An electron on a dipole of charges ±1 at a separation of 6: a two-sided bound from Temple's inequality, and the terms that raise the lower bound

An electron moves around two fixed point charges on the z axis: A, of charge 1, at z = −3, and B, of charge −1, at z = 3. Its distances are a from A and b from B. E is the ground-state energy. In atomic units, without the constant Coulomb energy between A and B,
  H = −∇²/2 + V, with V = 1/b − 1/a.
The task is to bound E from both sides, without a basis set. Proved bounds are rounded outwards at each step, starting from unrounded values. The window and the final percentages come from the printed energies, and a number after “at most” is rounded up.

The configurations are |a − b| ≤ 6 ≤ a + b. Let c = (a² + b² − 36)/(2ab), the cosine of the angle between the directions to A and B. The lowest state is unique and has no nodes, so it is a function of a and b. With Δ = ∇²,
  |∇a|² = 1, |∇b|² = 1, ∇a·∇b = c, Δa = 2/a, Δb = 2/b.

Let E₁ be the next level among states of this form, or the start of their continuum if there is none. On these states (H − E)(H − E₁) ≥ 0, as no level lies between. For a trial state with mean ⟨H⟩ < E₁ and variance σ² = ⟨H²⟩ − ⟨H⟩², that gives
  ⟨H⟩ − σ²/(E₁ − ⟨H⟩) ≤ E ≤ ⟨H⟩ (Temple's inequality).
E₁ may be replaced by a proved lower bound that is still above ⟨H⟩, but not by a variational estimate, which is too high. So first bound E₁ from below.

Leaving out the nonnegative term 1/b can only lower each level. What is left is K = −∇²/2 − 1/a. This is hydrogen-like, with levels −1/(2n²), and among all states with this angular momentum about the axis there is one with n = 1 below those with n = 2. This proves E₁ ≥ −0.125.

So use E₁ ≥ −0.125. Now take ψ = P exp(−S). For any function g,
  H(g exp(−S)) = (Wg + ∇S·∇g − Δg/2) exp(−S), with W = V + ΔS/2 − |∇S|²/2.
The variance is the mean square of Hψ/ψ − ⟨H⟩, the deviation of the local energy. Each round shows how much of it lies in a few regions, but chooses its term by scanning a fixed list of 17 terms for P and 3 for S. A constant in a denominator is tried at two values, and the better is used. Terms are ranked by the lower bound that they give. The best term, one of the next four, the one with the lowest ⟨H⟩ and a few drawn at random are shortlisted and optimized more thoroughly, and the best of them is kept. A large variational calculation, which is no part of the proof, is done first to set the regions and the constants, to measure gains and to judge when to stop.
The tables below are only computed. Those of the shortlists use unrounded values, and leave out near-ties with the best. For each state that is kept, P is optimized again after S is rounded, and ⟨H⟩ and σ² are enclosed by quadrature with rigorous error bounds.

Start with S = 1.002a − 0.04b and P = 1. The local energy is
  W = 0.002/a + 0.96/b − 0.502802 + 0.04008c,
so its mean and variance follow from those of its terms, which are shown rounded:
  term | mean | covariances with the terms so far
  1/a | 0.993837 | 0.9931
  1/b | 0.1644746 | 0.00108, 0.0008397
  c | 0.204066 | −0.0668, −0.01308, 0.3124
Then ⟨H⟩ ≈ −0.334740 and σ² ≤ 2.67×10⁻⁴. Temple's correction is at most 2.67×10⁻⁴/0.209 ≤ 0.00128, which proves −0.33602 ≤ E ≤ −0.33473.

Round 1. Of four regions, which may overlap, those with the most variance are:
  region | probability | share of σ² | mean deviation there
  a < 0.5 | 8% | 10% | within ±0.0005
  a > 3 | 7% | 53% | 0.002
  c < −0.7 | 8% | 33% | −0.001
With S = αa + βb, some shortlisted terms for P have these values of ∇S·∇g − Δg/2:
  g = ab: −a/b − b/a − c + αb + βa + αac + βbc
  g = 1/(5 + a + b): 1/(a(5 + a + b)²) + 1/(b(5 + a + b)²) − α(1 + c)/(5 + a + b)² − β(1 + c)/(5 + a + b)² − 2(1 + c)/(5 + a + b)³
  g = (a − b)³: −3(a − b)²/a + 3(a − b)²/b + 6(a − b)(c − 1) + 3α(1 − c)(a − b)² + 3β(a − b)²(c − 1)
  g = (a + b)²: −2(a + b)/a − 2(a + b)/b − 2(1 + c) + 2α(1 + c)(a + b) + 2β(1 + c)(a + b)
With all the parameters optimized again for each shortlisted term:
  term | its coefficient | ⟨H⟩ | σ² | lower bound
  ab in P | 0.017 | −0.3350323 | 3.67×10⁻⁵ | −0.335207
  1/(5 + a + b) in P | 10 | −0.3347969 | 2.24×10⁻⁴ | −0.335867
  (a − b)³ in P | 0.00031 | −0.3349013 | 1.20×10⁻⁴ | −0.335472
  (a − b)³ in S | −0.00035 | −0.3349061 | 1.16×10⁻⁴ | −0.335458
  (a + b)² in P | 0.0038 | −0.3347954 | 2.25×10⁻⁴ | −0.335867
Keep ab in P. Rounded, S = 1.1a − 0.027b and P = 1 + 0.017ab.
Then ⟨H⟩ ≈ −0.3350319 and σ² ≤ 3.69×10⁻⁵. Temple's correction is at most 3.69×10⁻⁵/0.210 ≤ 1.76×10⁻⁴, which proves −0.335208 ≤ E ≤ −0.335031.

Round 2. Of four regions, which may overlap, those with the most variance are:
  region | probability | share of σ² | mean deviation there
  b < 1 | under 0.5% | 11% | 0.9
  a > 3 | 6% | 67% | −0.003
  c < −0.7 | 8% | 26% | 0.002
With S = αa + βb, some shortlisted terms for P have these values of ∇S·∇g − Δg/2:
  g = a(a − b)²: 2a²/b − 9a − b²/a + 6b + 4ac − 2bc + 3αa² − 4αab + αb² − 2βa² + 2βab − 2αa²c + 2αabc + 3βa²c − 4βabc + βb²c
  g = a: −1/a + α + βc
With all the parameters optimized again for each shortlisted term:
  term | its coefficient | ⟨H⟩ | σ² | lower bound
  (a − b)² in S | 0.0024 | −0.3350466 | 2.45×10⁻⁵ | −0.335163
  a(a − b)² in P | −0.00089 | −0.3350628 | 1.18×10⁻⁵ | −0.335119
  (a − b)⁴ in S | no gain (meaning under about 1% of what is left to gain)
  a in P | −0.14 | −0.3350400 | 1.75×10⁻⁵ | −0.335123
Keep a(a − b)² in P. Rounded, S = 1.14a − 0.025b and P = 1 + 0.0287ab − 0.00093a(a − b)².
Then ⟨H⟩ ≈ −0.33506286 and σ² ≤ 1.18×10⁻⁵. Temple's correction is at most 1.18×10⁻⁵/0.210 ≤ 5.62×10⁻⁵, which proves −0.3351191 ≤ E ≤ −0.3350628.

Round 3. Of four regions, which may overlap, those with the most variance are:
  region | probability | share of σ² | mean deviation there
  a < 0.5 | 8% | 14% | −0.0012
  a > 3 | 7% | 53% | −0.0021
  c < −0.7 | 8% | 16% | 0.0014
With S = αa + βb, some shortlisted terms for P have these values of ∇S·∇g − Δg/2:
  g = 1/(a + b): 1/(a(a + b)²) + 1/(b(a + b)²) − α(1 + c)/(a + b)² − β(1 + c)/(a + b)² − 2(1 + c)/(a + b)³
  g = b²: −3 + 2βb + 2αbc
With all the parameters optimized again for each shortlisted term:
  term | its coefficient | ⟨H⟩ | σ² | lower bound
  (a − b)²/(a + b) in P | −0.012 | −0.33506811 | 3.86×10⁻⁶ | −0.3350865
  1/(a + b) in P | −0.24 | −0.33505562 | 9.77×10⁻⁶ | −0.3351021
  b² in P | 0.00050 | −0.33506048 | 1.21×10⁻⁵ | −0.3351181
  (a − b)² in S | 0.0027 | −0.33506966 | 6.84×10⁻⁶ | −0.3351022
Keep (a − b)²/(a + b) in P, although (a − b)² in S gives a lower ⟨H⟩. Rounded, S = 1.143a − 0.042b and P = 1 + 0.0246ab − 0.00147a(a − b)² − 0.0124(a − b)²/(a + b).
Then ⟨H⟩ ≈ −0.33506809 and σ² ≤ 3.88×10⁻⁶. Temple's correction is at most 3.88×10⁻⁶/0.210 ≤ 1.85×10⁻⁵, which proves −0.3350866 ≤ E ≤ −0.3350680.

Round 4. Of four regions, which may overlap, those with the most variance are:
  region | probability | share of σ² | mean deviation there
  a < 0.5 | 8% | 10% | −0.0002
  a > 3 | 6% | 75% | −0.0040
  c < −0.7 | 8% | 13% | 0.0008
With S = αa + βb, some shortlisted terms for P have these values of ∇S·∇g − Δg/2:
  g = 1/(20 + a + b): 1/(a(20 + a + b)²) + 1/(b(20 + a + b)²) − α(1 + c)/(20 + a + b)² − β(1 + c)/(20 + a + b)² − 2(1 + c)/(20 + a + b)³
With all the parameters optimized again for each shortlisted term:
  term | its coefficient | ⟨H⟩ | σ² | lower bound
  1/(20 + a + b) in P | 4.7 | −0.33507248 | 2.49×10⁻⁶ | −0.3350843
  (a − b)⁴ in S | 0.0000049 | −0.33507024 | 3.03×10⁻⁶ | −0.3350847
  (a − b)³ in P | 0.000046 | −0.33507060 | 2.95×10⁻⁶ | −0.3350846
  (a − b)/(a + b) in P | −0.075 | −0.33507361 | 1.47×10⁻⁶ | −0.3350806
Keep (a − b)/(a + b) in P. Rounded, S = 1.114a − 0.051b and P = 1 + 0.0188ab − 0.00127a(a − b)² − 0.0218(a − b)²/(a + b) − 0.074(a − b)/(a + b).
Then ⟨H⟩ ≈ −0.335073565 and σ² ≤ 1.51×10⁻⁶. Temple's correction is at most 1.51×10⁻⁶/0.210 ≤ 7.20×10⁻⁶, which proves −0.33508077 ≤ E ≤ −0.33507356.

Round 5. Of four regions, which may overlap, those with the most variance are:
  region | probability | share of σ² | mean deviation there
  b < 1 | under 0.5% | 13% | 0.33
  a > 3 | 7% | 67% | 0.0001
  c < −0.7 | 8% | 20% | within ±0.00005
With S = αa + βb, some shortlisted terms for P have these values of ∇S·∇g − Δg/2:
  g = 1/(3 + a): 1/(a(3 + a)²) − α/(3 + a)² − βc/(3 + a)² − 1/(3 + a)³
  g = a²: −3 + 2αa + 2βac
  g = 1/(3 + b)²: 2/(b(3 + b)³) − 2β/(3 + b)³ − 2αc/(3 + b)³ − 3/(3 + b)⁴
With all the parameters optimized again for each shortlisted term:
  term | its coefficient | ⟨H⟩ | σ² | lower bound
  b² in P | 0.00058 | −0.335073784 | 1.32×10⁻⁶ | −0.33508007
  1/(3 + a) in P | −0.071 | −0.335073333 | 1.51×10⁻⁶ | −0.33508054
  a² in P | −0.0059 | −0.335073746 | 6.78×10⁻⁷ | −0.33507697
  (a − b)² in S | −0.00065 | −0.335073787 | 1.34×10⁻⁶ | −0.33508016
  1/(3 + b)² in P | −0.67 | −0.335073097 | 1.52×10⁻⁶ | −0.33508032
  a in P | −0.10 | −0.335073941 | 7.92×10⁻⁷ | −0.33507771
Keep a² in P, although a in P gives a lower ⟨H⟩. Rounded, S = 1.07a − 0.046b and P = 1 + 0.0165ab − 0.001043a(a − b)² − 0.0192(a − b)²/(a + b) − 0.142(a − b)/(a + b) − 0.0057a².
Then ⟨H⟩ ≈ −0.335073802 and σ² ≤ 6.69×10⁻⁷. Temple's correction is at most 6.69×10⁻⁷/0.210 ≤ 3.19×10⁻⁶, which proves −0.33507700 ≤ E ≤ −0.33507380.
Only five rounds were planned, so stop here.

The window is 3.2×10⁻⁶ wide, at most 9.6×10⁻⁶ of the binding energy below the continuum at 0. The large variational calculation gives E ≈ −0.33507503 and E₁ ≤ −0.023 (computed). So 62% of the window lies below E, and a better bound on E₁ could cut Temple's correction by at most 33%.